Glauber dynamics of the Ising antiferromagnet in a field on the centred square lattice

Every site of the centred square lattice (each corner site has 4 axial bonds and 4 diagonal bonds; each centre site has 4 diagonal bonds) has a spin + or −. A configuration's weight has a factor 3/5 per axial bond with equal spins, 9/10 per diagonal bond with equal spins and 3 per +. At rate 1 each site is redrawn given the rest. Bound the generator's least nonzero decay rate Δ, for all large periodic systems whose sides are multiples of 6 cells.

All bounds and ranges are rounded outwards (lower limits down, upper ones up). The percentage width comes from the printed bounds.

Dobrushin's bound. A one-site difference between two coupled copies heals at rate 1. It spreads to a neighbour no faster than its influence, the total variation by which it changes that neighbour's law. So Δ ≥ 1 − Σ influence. Throughout, outside neighbours are treated as independent, even if shared or adjacent, which only adds cases. A site's law, as one neighbour (the partner) changes, with one row for each value of its odds:
other neighbours | odds +:− without the partner | P(+) if the partner is +, − | influence (decimals rounded up)
corner site, axial bond (largest only):
axial +++, diagonal ++−− | 81:125 | 243/868, 27/52 | 675/2821
axial +++, diagonal +−−− | 4:5 | 12/37, 4/7 | 64/259
axial +++, diagonal −−−− | 80:81 | 16/43, 400/643 | 0.2500
axial ++−, diagonal ++++ | 59049:50000 | 177147/427147, 19683/29683 | 0.2484
axial ++−, diagonal +++− | 729:500 | 2187/4687, 243/343 | 0.2419
corner site, diagonal bond (largest only):
axial ++++, diagonal −−− | 8:15 | 12/37, 16/43 | 76/1591
axial +++−, diagonal +++ | 19683:25000 | 177147/427147, 2187/4687 | 0.0519
axial +++−, diagonal ++− | 243:250 | 2187/4687, 27/52 | 0.0527
axial +++−, diagonal +−− | 6:5 | 27/52, 4/7 | 19/364
axial +++−, diagonal −−− | 40:27 | 4/7, 400/643 | 228/4501
centre site, diagonal bond:
diagonal +++ | 2187:1000 | 19683/29683, 243/343 | 0.0454
diagonal ++− | 27:10 | 243/343, 3/4 | 57/1372
diagonal +−− | 10:3 | 3/4, 100/127 | 19/508
diagonal −−− | 1000:243 | 100/127, 10000/12187 | 0.0332
With the largest influences rounded up, weighting corner and centre sites 4:1 multiplies each term by the neighbour's weight over the site's, and 1 − max(4·1/4 + 1·0.0454, 16·0.0527) is about −0.045, so it fails.

Pairs. Minus the generator is a sum H of projectors hₓ = 1 − (conditional average over site x), which commute unless adjacent, so H² ≥ H + Σ{h,h′} over bonds. Also {h,h′} ≥ −c(th + h′/t) for any t > 0, with c the two sites' maximal correlation given the rest. The largest distinct values:
bond | their odds without each other | joint weights | c²
axial | 4:5, 80:81 | [[192,324], [400,243]] | 82944²/(516·643·592·567) = 0.0618
axial | 80:81, 80:81 | [[6400,10800], [10800,6561]] | 0.0625
axial | 80:81, 59049:50000 | [[2834352,4000000], [4782969,2430000]] | 0.0621
axial | 59049:50000, 59049:50000 | [[3486784401,4920750000], [4920750000,2500000000]] | 0.0617
diagonal | 19683:25000, 2187:1000 | [[43046721,21870000], [60750000,25000000]] | 0.00235
diagonal | 243:250, 2187:1000 | [[531441,270000], [607500,250000]] | 0.00239
diagonal | 6:5, 2187:1000 | [[19683,10000], [18225,7500]] | 0.00237
diagonal | 40:27, 2187:1000 | [[78732,40000], [59049,24300]] | 0.00230
So c ≤ 1/4 on axial bonds and 0.0489 on diagonal bonds. Then weighting corner and centre sites 5:1 multiplies each term by the neighbour's weight over the site's, and 1 − max(4·1/4 + (4/5)·0.0489, 20·0.0489) is about −0.039, so it fails.

Clusters. A semidefinite program shares the products in H² among the bonds and the connected sets of k sites, so that each set's Σb{h,h′} + Σah is ≥ 0 for every boundary. Then Δ ≥ 1 − Σa, summed over the sets that contain a site.
k | shapes | boundary cases | Δ ≥ (each a constant) | Δ ≥ (each a depends on the neighbours) | unknowns in the latter | seconds
2 | 2 | 290 | fails (≈ −0.037) | 0.101 | 88 | 0.2
3 | 5 | 5908 | 0.0300 | 0.152 | 471 | 36
Without the positive products of non-neighbours, k = 3 gives 0.145.

Upper bound. Δ ≤ ⟨H²⟩/⟨H⟩ for any test function. Take Σεₓuₓ, with u = 1, −1 on +, − and ε having phases in multiples of π/3 whose differences have mean cosine −1 on axial bonds and 0 on diagonal bonds (averaging over the pattern's symmetric images gives every such bond that mean), of size 4:1 on corner and centre sites. With dₓ = hₓuₓ, the ratio is 1 + 2Σ_bonds Re(ε*ε′)⟨dd′⟩/Σ_sites |ε|²⟨d²⟩. Each average lies between its extremes over all boundary conditions of a surrounding patch:
patch | ⟨d²⟩ corner | ⟨d²⟩ centre | ⟨dd′⟩ axial | ⟨dd′⟩ diagonal | Δ ≤
14 sites (0.1 s) | 0.522 to 0.845 | 0.746 to 0.818 | 0.107 to 0.197 | 0.0211 to 0.0358 | 0.523
20 sites (2 s) | 0.551 to 0.832 | 0.755 to 0.795 | 0.112 to 0.187 | 0.0225 to 0.0349 | 0.492
Per cell, the last is 1 + (−64·0.112)/(16·0.832 + 0.795). So 0.152 ≤ Δ ≤ 0.492, a width of 69% of the upper bound.